Testing seven moments of two qubits

X, Y, Z are Pauli matrices. Does any state have these means?
  (a) ⟨X₁⟩ = 0.6, ⟨X₂⟩ = 0, ⟨Z₁⟩ = −0.2, ⟨Z₂⟩ = 0.6, ⟨X₁X₂⟩ = −0.1, ⟨Z₁X₂⟩ = 0.8, ⟨Z₁Z₂⟩ = 0
  (b) ⟨X₁⟩ = 1, ⟨X₂⟩ = 0.6, ⟨Z₁⟩ = 0, ⟨Z₂⟩ = 0.8, ⟨X₁X₂⟩ = 0.6, ⟨Z₁X₂⟩ = −0.2, ⟨Z₁Z₂⟩ = 0
  (c) ⟨X₁⟩ = −0.8, ⟨X₂⟩ = 1, ⟨Z₁⟩ = −0.6, ⟨Z₂⟩ = 0, ⟨X₁X₂⟩ = −0.8, ⟨Z₁X₂⟩ = −0.6, ⟨Z₁Z₂⟩ = 0
  (d) ⟨X₁⟩ = 0.6, ⟨X₂⟩ = 0.4, ⟨Z₁⟩ = 0.2, ⟨Z₂⟩ = 0, ⟨X₁X₂⟩ = 1, ⟨Z₁X₂⟩ = 0, ⟨Z₁Z₂⟩ = 0.8

(a) For A = x₁ + x₂·X₁ + x₃·X₁X₂ + x₄·iY₁X₂ + x₅·iX₁Y₂ with real x, every state has ⟨A†A⟩ = xᵀMx ≥ 0. Here Mᵢⱼ is the real part of ⟨Oᵢ†Oⱼ⟩, for the operators O in A:
  M₁₁ = 1; M₁₂ = ⟨X₁⟩; M₁₃ = ⟨X₁X₂⟩; M₁₄ = 0; M₁₅ = 0
  M₂₂ = 1; M₂₃ = ⟨X₂⟩; M₂₄ = −⟨Z₁X₂⟩; M₂₅ = 0
  M₃₃ = 1; M₃₄ = −⟨Z₁⟩; M₃₅ = −⟨Z₂⟩
  M₄₄ = 1; M₄₅ = ⟨Z₁Z₂⟩
  M₅₅ = 1
With the given numbers, M = [[1, 0.6, −0.1, 0, 0], [0.6, 1, 0, −0.8, 0], [−0.1, 0, 1, 0.2, −0.6], [0, −0.8, 0.2, 1, 0], [0, 0, −0.6, 0, 1]]. No principal 2 × 2 minor is negative. Completing squares,
  10xᵀMx = (2/5)(−3x₃ + 5x₅)² + (2/5)(3x₁ + 5x₂ − 4x₄)² + (2/45)(12x₁ + 5x₃ + 9x₄)² + (1/10710)(−165x₁ + 238x₃)² − (605/238)x₁².

The squared forms are independent, so a negative coefficient makes xᵀMx negative for some x, and no state has these means. For example, A = 2 − 3X₁ + X₁X₂ − 3iY₁X₂ + iX₁Y₂ demands 24 − 12⟨X₁⟩ + 4⟨X₁X₂⟩ − 6⟨X₂⟩ − 18⟨Z₁X₂⟩ + 6⟨Z₁⟩ − 2⟨Z₂⟩ − 6⟨Z₁Z₂⟩ ≥ 0, but 24 − 12·0.6 + 4·(−0.1) − 18·0.8 + 6·(−0.2) − 2·0.6 = −0.4.

(b) With the given numbers, M = [[1, 1, 0.6, 0, 0], [1, 1, 0.6, 0.2, 0], [0.6, 0.6, 1, 0, −0.8], [0, 0.2, 0, 1, 0], [0, 0, −0.8, 0, 1]]. Completing squares,
  5xᵀMx = (1/5)(x₂ + 5x₄)² + (1/5)(−4x₃ + 5x₅)² + (1/5)(5x₁ + 5x₂ + 3x₃)² − (1/5)x₂².

No state has these means: A = 3 − 4X₁ + X₁X₂ + iY₁X₂ + iX₁Y₂ demands 28 − 24⟨X₁⟩ + 6⟨X₁X₂⟩ − 8⟨X₂⟩ + 8⟨Z₁X₂⟩ − 2⟨Z₁⟩ − 2⟨Z₂⟩ + 2⟨Z₁Z₂⟩ ≥ 0, but 28 − 24 + 6·0.6 − 8·0.6 + 8·(−0.2) − 2·0.8 = −0.4.

(c) With the given numbers, M = [[1, −0.8, −0.8, 0, 0], [−0.8, 1, 1, 0.6, 0], [−0.8, 1, 1, 0.6, 0], [0, 0.6, 0.6, 1, 0], [0, 0, 0, 0, 1]]. Completing squares,
  5xᵀMx = 5x₅² + (1/5)(5x₁ − 4x₂ − 4x₃)² + (1/5)(3x₂ + 3x₃ + 5x₄)².

No square has a negative coefficient, which proves nothing by itself. But the means are those of |↑↑⟩ + |↑↓⟩ − 2|↓↑⟩ − 2|↓↓⟩ (with Z = 1 on ↑), of squared norm 10.

(d) With the given numbers, M = [[1, 0.6, 1, 0, 0], [0.6, 1, 0.4, 0, 0], [1, 0.4, 1, −0.2, 0], [0, 0, −0.2, 1, 0.8], [0, 0, 0, 0.8, 1]]. Completing squares,
  5xᵀMx = (1/5)(4x₄ + 5x₅)² + (1/45)(−5x₃ + 9x₄)² + (1/5)(5x₁ + 3x₂ + 5x₃)² + (1/80)(16x₂ − 5x₃)² − (125/144)x₃².

No state has these means: A = 2 − 2X₁X₂ − iY₁X₂ + iX₁Y₂ demands 10 − 8⟨X₁X₂⟩ − 4⟨Z₁⟩ + 4⟨Z₂⟩ − 2⟨Z₁Z₂⟩ ≥ 0, but 10 − 8 − 4·0.2 − 2·0.8 = −0.4.